The Neumann gap of a polyomino of 19 squares

· · · A · · ·
· · B C D · ·
· · E F G H I
J K L M N · ·
· · O P Q · ·
· · R S · · ·

With ∂ψ/∂n = 0 on the boundary of these 19 unit squares, the continuum −∇² has λ₁ = 0. Bound λ₂. Where does the comparison with a graph lose?

Bounds are rounded outwards (lower ones down, upper ones up). Widths come from the printed bounds.

Let m be the mean of ψ on a square. Over adjacent pairs, Σ(m − m′)² ≤ ∫|∇ψ|², and the variance within the squares is at most ∫|∇ψ|²/π². Adding the variances between and within them gives 1/λ₂ ≤ 1/a + 1/π², where a is the gap of the squares' graph Laplacian.

Dropping BE, DG, LM, MN, OP, PQ and RS leaves a tree. Join every pair of squares by its path. By Cauchy–Schwarz, 19/a is at most the largest total length of the paths through one link.

link | smaller side | sizes | each side's summed distances to it | total length
EF | EJKLOR | 6, 13 | 11, 24 | 6×13 + 13×11 + 6×24 = 365
EL | JKLOR | 5, 14 | 6, 37 | 5×14 + 14×6 + 5×37 = 339
FG | GHINQ | 5, 14 | 6, 30 | 5×14 + 14×6 + 5×30 = 304
CF | ABCD | 4, 15 | 3, 34 | 4×15 + 15×3 + 4×34 = 241
FM | MPS | 3, 16 | 3, 35 | 3×16 + 16×3 + 3×35 = 201
KL | JK | 2, 17 | 1, 54 | 2×17 + 17×1 + 2×54 = 159
LO | OR | 2, 17 | 1, 54 | 2×17 + 17×1 + 2×54 = 159
MP | PS | 2, 17 | 1, 51 | 2×17 + 17×1 + 2×51 = 153
GH | HI | 2, 17 | 1, 47 | 2×17 + 17×1 + 2×47 = 145
GN | NQ | 2, 17 | 1, 47 | 2×17 + 17×1 + 2×47 = 145
JK | J | 1, 18 | 0, 71 | 18 + 71 = 89
OR | R | 1, 18 | 0, 71 | 18 + 71 = 89
PS | S | 1, 18 | 0, 68 | 18 + 68 = 86
HI | I | 1, 18 | 0, 64 | 18 + 64 = 82
NQ | Q | 1, 18 | 0, 64 | 18 + 64 = 82
AC | A | 1, 18 | 0, 51 | 18 + 51 = 69
BC | B | 1, 18 | 0, 51 | 18 + 51 = 69
CD | D | 1, 18 | 0, 51 | 18 + 51 = 69

So a ≥ 19/365 and λ₂ ≥ 0.0517. The full Laplacian has the diagonal (1, 2, 4, 2, 3, 4, 4, 2, 1, 1, 2, 4, 4, 3, 3, 4, 2, 2, 2). With 0.24 taken off it, the pivots are 0.760, 1.76, 1.88, 1.23, 1.94, 1.94, 1.56, 1.12, −0.132, 0.760, 0.444, 1.52, 4.11, 3.37, 1.91, 2.87, 1.20, 1.12, 0.020. Only I's is negative, so a > 0.24 and λ₂ ≥ 0.234. From above, try a bilinear ψ with these corner values:

  ·   ·   ·   8   8   ·   ·   ·
  ·   ·   4   6   7   8   ·   ·
  ·   ·   2   3   6   9  15  18
−15 −13  −6  −1   2   7  15  18
−15 −13  −8  −5  −2  −1   ·   ·
  ·   ·  −9  −8  −6  −3   ·   ·
  ·   ·  −9  −9  −9   ·   ·   ·

Summed from A to S, ∫|∇ψ|² = (16 + 52 + 52 + 28 + 286 + 150 + 154 + 304 + 54 + 24 + 226 + 154 + 150 + 286 + 52 + 112 + 82 + 4 + 34)/6 = 370, ∫ψ² = (1900 + 532 + 1114 + 2038 + 148 + 300 + 1372 + 4912 + 9828 + 7068 + 3712 + 976 + 156 + 220 + 2050 + 1048 + 364 + 2758 + 2320)/36 = 3568/3 and ∫ψ = −3/2. Without its mean, ψ gives λ₂ ≤ 0.312. On triangles of diameter h, Crouzeix–Raviart elements with Liu's correction, and conforming linear ones, give these lower and upper bounds:

h | edges | lower | upper | width/upper | time
1 | 127 | 0.258 | 0.311 | 17% | 20 ms
1/2 | 482 | 0.272 | 0.293 | 7.2% | 20 ms
1/4 | 1876 | 0.2785 | 0.2864 | 2.8% | 50 ms
1/8 | 7400 | 0.2808 | 0.2840 | 1.1% | 0.4 s (also bounding λ₃ to λ₆)

Test each step on an accurate normalized trial state, of energy 0.2824 (uncertified). Its Σ(m − m′)² is 0.2412, which is 85% of that energy. Its means carry 97.8% of the norm, and their Rayleigh quotient on the graph is 0.247, against a ≈ 0.241. The largest jumps in m are 0.18 at GH, 0.16 at KL, 0.14 at GN and 0.14 at HI.